Lowest level of a hexomino with repulsive walls

· A ·
B C D
E · F

In the union of these 6 unit squares, a particle has the energy ∫|∇ψ|² + ∮αψ², so that ∂ψ/∂n + αψ = 0 on the boundary. Here α = 2 on every wall. Bound the lowest eigenvalue λ, in the continuum. How does λ respond to a change of one wall?

Bounds are rounded outwards (lower ones down, upper ones up). Gaps come from the printed bounds.

A constant ψ gives λ ≤ (2×14)/6 = 14/3. Along a straight run of squares, the energy per unit probability is at least the lowest level of an interval with the same length and end coefficients.

direction | runs | length | α at the ends | level ≥
along x | A, E, F | 1 | 2, 2 | 2.960
along x | BCD | 3 | 2, 2 | 0.631
along y | AC, BE, DF | 2 | 2, 2 | 1.159

No square's two runs are cheaper than B's, so slicing gives λ ≥ 1.79.

From above, try a piecewise bilinear ψ with these corner values:

 ·  5  5  ·
 4 16 16  4
10 14 14 10
 4  3  3  4

Summed over A to F, ∫|∇ψ|² = (726 + 472 + 24 + 472 + 472 + 472)/6 = 1319/3 and ∫ψ² = (4332 + 4576 + 8112 + 4576 + 2392 + 2392)/36 = 6595/9. The integral of ψ² is 1083 where α = 2. So λ ≤ 23451/6595 ≤ 3.556.

Hersch's method gives each shared edge its own number p, and adds p∫ψ² over that edge to the energy on one side and −p∫ψ² on the other, which changes nothing in total. Each square then separates into intervals with these Robin coefficients at their ends (α at walls), and λ is at least the lowest square's level. The table gives each interval's two coefficients and its ground state, with rounded constants and coordinates measured within the square, and adds up the exact levels, each rounded down.

square | x ends: ground state | y ends: ground state | level ≥
A | (2, 2): cos(1.72x − 0.86) | (−0.78, 2): sinh(0.493(1−y) + 0.25) | 2.960 − 0.243 = 2.717
B | (2, −0.33): sin(0.799x + 0.38) | (0.78, 2): cos(1.44y − 0.50) | 0.638 + 2.079 = 2.717
C | (0.33, 0.33): cos(0.791x − 0.40) | (2, 0.78): cos(1.44y − 0.95) | 0.625 + 2.079 = 2.704
D | (−0.33, 2): sin(0.799(1−x) + 0.38) | (0.78, 2): cos(1.44y − 0.50) | 0.638 + 2.079 = 2.717
E | (2, 2): cos(1.72x − 0.86) | (2, −0.78): sinh(0.493y + 0.25) | 2.960 − 0.243 = 2.717
F | (2, 2): cos(1.72x − 0.86) | (2, −0.78): sinh(0.493y + 0.25) | 2.960 − 0.243 = 2.717

Hence λ ≥ 2.704, set by C. Subdividing tightens this. Each row below uses the optimal p on its grid for the lower bound, and Rayleigh–Ritz with piecewise biquadratic functions for the upper one. Graded parts grow as 1:3:5:… from both ends.

parts per side | numbers p | functions | lower | upper | gap/upper | time
1 | 5 | 39 | 2.713 | 2.798 | 3.0% | 6 ms
2 equal | 34 | 125 | 2.757 | 2.791 | 1.2% | 10 ms
4 graded | 164 | 441 | 2.7789 | 2.7882 | 0.33% | 20 ms
8 graded | 712 | 1649 | 2.7854 | 2.7879 | 0.090% | 60 ms
16 graded | 2960 | 6369 | 2.78723 | 2.78786 | 0.023% | 0.2 s

With a single wall changed, the same two methods give these enclosures of λ, for seven of the twelve walls.

wall | α | lower | upper
left of F | 2 → 0 | 2.519 | 2.521
top of B | 2 → 0 | 2.380 | 2.383
right of E | 2 → 0 | 2.519 | 2.521
top of D | 2 → 0 | 2.380 | 2.383
bottom of C | 2 → 0 | 2.203 | 2.207
left of BE | 2 → 0 | 2.037 | 2.039
right of A | 2 → 0 | 2.437 | 2.440